Metropolis dynamics of a binary source with two bits of memory

A doubly infinite stationary sequence of bits continues with a 1 after 00, 01, 10 and 11 with probabilities 3/4, 2/3, 1/2 and 1/2. Each site flips at the rate min(1, new probability/old probability). Bound the generator's gap Δ in equilibrium.

All bounds are rounded outwards (lower ones down, upper ones up), and the certificate's g − Σa is rounded down. The percentage width comes from the printed bounds, as does the percentage after “at least”, which is rounded down.

Minus the generator is H = Σhᵢ, where hᵢ flips site i (the dot), and is a projector times the sum g of its two rates:
context | 0 → 1 | 1 → 0 | g
00·00 | 1 | 1/8 | 9/8
00·01 10·00 | 1 | 3/8 | 11/8
00·10 01·00 | 1 | 1/4 | 5/4
00·11 11·00 | 1 | 1/2 | 3/2
01·01 10·10 | 1 | 3/4 | 7/4
01·10 | 1 | 1/3 | 4/3
01·11 11·10 | 1 | 2/3 | 5/3
10·01 | 8/9 | 1 | 17/9
10·11 11·01 | 2/3 | 1 | 5/3
11·11 | 3/4 | 1 | 7/4

Path coupling gives Δ ≥ κ if a one-site difference between two copies always heals faster, by κ, than it spreads. It spreads to a neighbour at the difference of that neighbour's two flip rates. The worst contexts, one for each net rate:
context | healing rate | spreading rates at offsets −2,−1,1,2 | net
1001·1001 | 4/3 | 1/3, 1/8, 1/8, 1/3 | 5/12
0100·1011 | 5/4 | 0, 2/9, 3/8, 1/4 | 29/72
0101·0011 | 5/4 | 0, 3/8, 2/9, 1/3 | 23/72
1001·0011 | 5/4 | 1/3, 1/8, 2/9, 1/3 | 17/72
1100·1011 | 5/4 | 1/3, 2/9, 3/8, 1/4 | 5/72
So Δ ≥ 5/72. Taking each rate at its worst over all contexts, as Dobrushin does, leaves 9/8 − 5/8 − 3/8 − 3/8 − 5/8, which fails.

On 2 free sites (in parentheses) between fixed ones, the slowest blocks of H are
00(00,01,10,11)00: [[16,−8,−8,0], [−1,9,0,−8], [−1,0,9,−8], [0,−2,−2,4]]/8, characteristic polynomial x(8x − 9)(16x² − 58x + 49), eigenvalues 0, 9/8, (29 − √57)/16, (29 + √57)/16
00(00,01,10,11)01 (and 1 more with this spectrum): [[16,−8,−8,0], [−3,11,0,−8], [−1,0,9,−8], [0,−2,−6,8]]/8, characteristic polynomial x(64x³ − 352x² + 611x − 335), eigenvalues 0, 1.16, 1.73, 2.61
00(00,01,10,11)10 (and 1 more with this spectrum): [[48,−24,−24,0], [−6,30,0,−24], [−9,0,33,−24], [0,−12,−8,20]]/24, characteristic polynomial x(2x − 3)(96x² − 380x + 329), eigenvalues 0, (95 − √1129)/48, 3/2, (95 + √1129)/48
01(00,01,10,11)01 (and 1 more with this spectrum): [[68,−32,−36,0], [−36,72,0,−36], [−9,0,33,−24], [0,−12,−36,48]]/36, characteristic polynomial x(324x³ − 1989x² + 3762x − 2233), eigenvalues 0, 1.27, 1.73, 3.14

On 3 free sites, the slowest blocks of H are
00(000,001,010,011,100,101,110,111)01 (and 1 more with this spectrum): [[216,−72,−72,0,−72,0,0,0], [−27,171,0,−72,0,−72,0,0], [−9,0,153,−72,0,0,−72,0], [0,−18,−54,144,0,0,0,−72], [−9,0,0,0,145,−64,−72,0], [0,−27,0,0,−72,171,0,−72], [0,0,−18,0,−18,0,84,−48], [0,0,0,−36,0,−24,−72,132]]/72, eigenvalues 0, 1.20, 1.27, 1.86, 2.38, …
00(000,001,010,011,100,101,110,111)11 (and 1 more with this spectrum): [[72,−24,−24,0,−24,0,0,0], [−12,60,0,−24,0,−24,0,0], [−9,0,57,−24,0,0,−24,0], [0,−12,−16,52,0,0,0,−24], [−3,0,0,0,43,−16,−24,0], [0,−9,0,0,−24,57,0,−24], [0,0,−6,0,−18,0,42,−18], [0,0,0,−12,0,−16,−24,52]]/24, eigenvalues 0, 1.17, 1.66, 1.84, 2.73, …

A short certificate, checked exactly, is M = 0.5{h₁,h₂} + 0.5{h₂,h₃} + {h₁,h₃} + ΣᵢΣ_P aᵢ(P) g(P) Pᵢ ≥ 0, where h = Σg(P) P, with one projector P for each context:
context | g | a₁, a₂, a₃ | g − Σa
00·00 | 9/8 | 0.1, 0.05, 0.12 | 0.855
00·01 | 11/8 | 0.25, −0.1, 0.37 | 0.855
00·10 | 5/4 | 0.15, 0.02, 0.23 | 0.85
00·11 | 3/2 | 0.3, 0.15, 0.2 | 0.85
01·00 | 5/4 | 0.25, 0.02, 0.13 | 0.85
01·01 | 7/4 | 0.35, 0.25, 0.3 | 0.85
01·10 | 4/3 | 0.2, 0, 0.28 | 0.853
01·11 | 5/3 | 0.42, 0, 0.39 | 0.856
10·00 | 11/8 | 0.38, −0.1, 0.24 | 0.855
10·01 | 17/9 | 0.55, −0.1, 0.58 | 0.858
10·10 | 7/4 | 0.3, 0.25, 0.35 | 0.85
10·11 | 5/3 | 0.3, 0.05, 0.46 | 0.856
11·00 | 3/2 | 0.23, 0.15, 0.27 | 0.85
11·01 | 5/3 | 0.45, 0.06, 0.3 | 0.856
11·10 | 5/3 | 0.4, −0.01, 0.42 | 0.856
11·11 | 7/4 | 0.47, −0.04, 0.47 | 0.85
The anticommutators have total weight 1 at each distance up to 2, as in H², and farther terms commute and have products ≥ 0. So the translates of M add up to at most H² − 0.85H, and Δ ≥ 0.85.

The transfer matrix on 00, 01, 10, 11 is [[3,9,0,0], [0,0,4,8], [6,6,0,0], [0,0,6,6]]/12. From (x − 1)(24x³ + 6x² + 5x + 1) = 0 its top eigenvalue is 1, with left vector (2, 3, 3, 4) and right (1, 1, 1, 1). So P(000) = 1/24, P(001) = 1/8, P(010) = 1/12, P(011) = 1/6, P(100) = 1/8, P(101) = 1/8, P(110) = 1/6, P(111) = 1/6.

Upper bounds. A test function Σₓe^(ikx)uₓ gives Δ ≤ f/S, its Dirichlet form over its variance, per site. Below, [w] is 1 where the string w occurs and 0 elsewhere. For u = [0] at k = π/2, f sums probability × rate × |change|² over one direction of each move that contributes: 00(1→0)00 1/48 × 1/8 × 1; 00(1→0)01 1/48 × 3/8 × 1; 00(1→0)10 1/24 × 1/4 × 1; 00(1→0)11 1/24 × 1/2 × 1; 10(1→0)00 1/48 × 3/8 × 1; 10(1→0)01 1/48 × 1 × 1; 10(1→0)10 1/24 × 3/4 × 1; 10(1→0)11 1/24 × 1 × 1; 01(1→0)00 1/24 × 1/4 × 1; 01(1→0)01 1/24 × 3/4 × 1; 01(1→0)10 1/24 × 1/3 × 1; 01(1→0)11 1/24 × 2/3 × 1; 11(1→0)00 1/24 × 1/2 × 1; 11(1→0)01 1/24 × 1 × 1; 11(1→0)10 1/24 × 2/3 × 1; 11(1→0)11 1/24 × 1 × 1. S is the Fourier sum of the covariances at all distances. The best few distinct bounds from each length of string, with k the best multiple of π/2 or π/3 for each u:
u | mean | covariance at distance 0, 1, … | k | S | f | Δ ≤
[0] | 5/12 | 35/144, −1/144, −7/144 | π/2 | 281/772 | 413/1152 | 0.985
[01] | 1/4 | 3/16, −1/16, −1/48 | π/2 | 185/772 | 413/1152 | 1.50
[11] | 1/3 | 2/9, 1/18, −1/36 | π/2 | 57/193 | 31/72 | 1.46
[001] | 1/8 | 7/64, −1/64, −1/64 | π/2 | 29/193 | 101/384 | 1.76
[011] | 1/6 | 5/36, −1/36, −1/36 | π/2 | 245/1158 | 3/8 | 1.78
[1001] | 3/32 | 87/1024, −9/1024, −9/1024, 3/1024 | π/2 | 0.1096 | 5/24 | 1.91
Optimizing u on 3, 4, 5, 7, 9 sites (4, 8, 16, 64, 256 parameters, 0.4 s) gives Δ ≤ 0.9755, 0.9749, 0.9728, 0.9728, 0.9728 at k = 25π/48.

Lower bounds. Let εₘ be the least nonzero level of m consecutive terms with the worst fixed boundary. Terms more than 2 apart commute, so their products are ≥ 0, and ‖h‖ ≤ 17/9. Squaring the block and adding its translates, as Knabe did, then gives Δ ≥ (mεₘ − 2² × 17/9)/(m − 2). Gosset and Mozgunov's weights j(m + 1 − j) on the terms give (225/196)(ε₈ − 136/135) at m = 8. More flexibly, a semidefinite program makes Σᵢⱼhᵢhⱼ/(m − |i − j|) − γΣhᵢ/m + Y⊗1 − 1⊗Y ≥ 0 on the block, where Y acts on the excited states of m − 1 terms, within each class of strings that they connect. Over all translates Y cancels and only distant products are missing, so H² ≥ γH and Δ ≥ γ.
m | largest matrix | εₘ ≥ | that boundary | Knabe | Gosset–Mozgunov | unknowns in Y | γ | seconds
3 | 8 | 1.173 | 00…11 | none | none | 96 | 0.943 | 0.05
4 | 16 | 1.133 | 00…00 | none | none | 448 | 0.951 | 0.09
5 | 32 | 1.114 | 00…11 | none | none | 1920 | 0.9710 | 1
6 | 64 | 1.072 | 00…00 | none | none | – | not run | 0.03
7 | 128 | 1.071 | 00…11 | none | none | – | not run | 0.09
8 | 256 | 1.048 | 00…00 | 0.138 | 0.0465 | – | not run | 0.5

What mattered at m = 5. Each version of that inequality is limited by a worst block state (uncertified), whose products at distance 0, 1, … add up to about the best γ, in units of its energy. With Y = 0 it has 22, 1, 54, 1, 22% of its energy on successive terms, whereas Y forces equal shares.
version | % of its energy in the leading contexts | products by distance | γ
Y = 0 | 11·11: 17, 10·11: 14, 11·01: 14, 00·11: 7, the rest: 48 | 1.620, −0.032, −0.782, 0.002, 0.002 | 0.809
no products beyond distance 2 | 10·11: 12, 11·01: 12, 11·11: 9, 01·01: 8, the rest: 59 | 1.609, −0.026, −0.636 | 0.947
full | 10·11: 12, 11·01: 12, 11·11: 10, 01·01: 9, the rest: 57 | 1.623, −0.026, −0.630, 0.001, 0.003 | 0.9710

So 0.9710 ≤ Δ ≤ 0.9728, a width of 0.19% of the upper bound. The level ε₈ exceeds Δ by at least 7.7%.